Mean-field theory and entanglement in a compass model in a field on a triangle

Each site has a spin ½ with Pauli matrices X, Y, Z, and a string is a product of these. Is the lowest energy of a product of single-site states also a lower bound on the lowest eigenvalue E₀?
  (a) H = −3Y₁Y₂ − 3X₁X₃ + Z₂Z₃ − Y₁ − Y₂ − Y₃
  (b) H = −2Z₁Z₂ − 2Y₁Y₃ − 2X₂X₃ − 2X₁ − 2X₂ − X₃ − Z₁ − Z₂ − Z₃

Bounds are rounded outwards (lower ones down, upper ones up). Percentages come from the rounded numbers as printed.

(a) Such a product, with Bloch vectors (xᵢ, yᵢ, zᵢ), has the energy E = −3y₁y₂ − 3x₁x₃ + z₂z₃ − y₁ − y₂ − y₃. Each vector has length at most 1, so with one Lagrange multiplier for each site,
  L = 5(x₁² + y₁²) + 4(y₂² + z₂²) + 2(x₃² + y₃² + z₃²) ≤ 11,
and completing the squares gives
  2E + L + 41/22 = (1/2)(−3x₁ + 2x₃)² + (1/2)x₁² + (1/2)(2y₃ − 1)² + (1/2)(z₂ + 2z₃)² + (7/2)z₂² + (1/4)(−3y₁ + 4y₂ − 1)² + (1/44)(11y₁ − 7)².
So every product of single-site states, and every mixture of them, has E ≥ −(11 + 41/22)/2 = −283/44 ≥ −6.4319.

Now allow entanglement, and take the state (unnormalized, with Z = 1 on ↑):
  3|↑↑↑⟩ + 7i|↑↑↓⟩ + 4i|↑↓↑⟩ − 6|↑↓↓⟩ + 6i|↓↑↑⟩ − 4|↓↑↓⟩ − 7|↓↓↑⟩ − 3i|↓↓↓⟩ on sites 1, 2 and 3, with ⟨Y₁⟩ = 46/55, ⟨Y₂⟩ = 54/55, ⟨Y₃⟩ = ⟨Y₁Y₂⟩ = 9/11, ⟨X₁X₃⟩ = 6/11, ⟨Z₂Z₃⟩ = −2/11
This gives ⟨H⟩ = −3·(9/11) − 3·(6/11) − 2/11 − 46/55 − 54/55 − 9/11 = −76/11 ≤ −6.9090. That is 7.4% deeper than the bound on products. So mean-field theory gives no lower bound, and every ground state is entangled.

On any set of mutually anticommuting strings P, Σ⟨P⟩² ≤ 1, because the operator Σ⟨P⟩P has the mean Σ⟨P⟩² and squares to that same number. These inequalities can be added with weights. The weighted sets
  1 × {X₁X₃, Y₁}
  3 × {Y₁Y₂, X₁X₃, Z₂Z₃}
  1 × {Z₂Z₃, Y₂}
  1 × {X₁X₃, Z₂Z₃, Y₃}
add up to 3⟨Y₁Y₂⟩² + 5⟨X₁X₃⟩² + 5⟨Z₂Z₃⟩² + ⟨Y₁⟩² + ⟨Y₂⟩² + ⟨Y₃⟩² ≤ 6. By Cauchy–Schwarz, with each squared coupling divided by its coefficient in that sum,
  ⟨H⟩² ≤ 6·(9/3 + 9/5 + 1/5 + 1 + 1 + 1) = 48,
so all states have ⟨H⟩ ≥ −4√3 ≥ −6.9283.

Hence −6.9283 ≤ E₀ ≤ −6.9090, a gap of 0.28% of the trial energy's depth below the spectrum's mean (at 0). Numerically (uncertified) E₀ ≈ −6.9161, so the lower bound has 63% of the slack.

(b) Here E = −2z₁z₂ − 2y₁y₃ − 2x₂x₃ − 2x₁ − 2x₂ − x₃ − z₁ − z₂ − z₃. With
  L = 3(x₁² + y₁² + z₁²) + 5(x₂² + z₂²) + 3(x₃² + y₃² + z₃²) ≤ 11,
we have
  2E + L + 166/33 = (1/3)(3x₁ − 2)² + (1/3)(3y₁ − 2y₃)² + (5/3)y₃² + (1/3)(3z₃ − 1)² + (1/3)(−2x₂ + 3x₃ − 1)² + (1/33)(11x₂ − 8)² + (1/3)(3z₁ − 2z₂ − 1)² + (1/33)(11z₂ − 5)².
So every product of single-site states has E ≥ −(11 + 166/33)/2 = −529/66 ≥ −8.0152.

Now allow entanglement, and take the state:
  6|↑↑↑⟩ + 5|↑↑↓⟩ + 3|↑↓↑⟩ + 3|↑↓↓⟩ + 3|↓↑↑⟩ + |↓↑↓⟩ + 3|↓↓↑⟩ + |↓↓↓⟩ on sites 1, 2 and 3, with ⟨X₁⟩ = 70/99, ⟨Z₁⟩ = 59/99, ⟨X₂⟩ = 86/99, ⟨Z₂⟩ = ⟨Z₁Z₂⟩ = 43/99, ⟨X₃⟩ = 10/11, ⟨Z₃⟩ = 3/11, ⟨Y₁Y₃⟩ = 10/33, ⟨X₂X₃⟩ = 26/33
This gives ⟨H⟩ = −2·(43/99) − 2·(10/33) − 2·(26/33) − 2·(70/99) − 2·(86/99) − 10/11 − 59/99 − 43/99 − 3/11 = −833/99 ≤ −8.4141. That is 5.0% deeper than the bound on products, so the ground state is entangled.

The weighted sets
  4 × {X₂, Z₂}
  1 × {Z₁Z₂, X₂}
  2 × {Z₁Z₂, Y₁Y₃, X₁}
  5 × {Z₁Z₂, Y₁Y₃, X₂X₃}
  4 × {Y₁Y₃, X₁, Z₁}
  3 × {Y₁Y₃, X₃, Z₃}
  1 × {Y₁Y₃, X₂X₃, Z₃}
add up to 8⟨Z₁Z₂⟩² + 15⟨Y₁Y₃⟩² + 6⟨X₂X₃⟩² + 6⟨X₁⟩² + 5⟨X₂⟩² + 3⟨X₃⟩² + 4⟨Z₁⟩² + 4⟨Z₂⟩² + 4⟨Z₃⟩² ≤ 20. By Cauchy–Schwarz,
  ⟨H⟩² ≤ 20·(4/8 + 4/15 + 4/6 + 4/6 + 4/5 + 1/3 + 1/4 + 1/4 + 1/4) = 239/3,
so all states have ⟨H⟩ ≥ −8.9257.

Hence −8.9257 ≤ E₀ ≤ −8.4141, a gap of 6.1% of the trial energy's depth below the spectrum's mean (at 0). Numerically E₀ ≈ −8.4381, so the lower bound has 95% of the slack.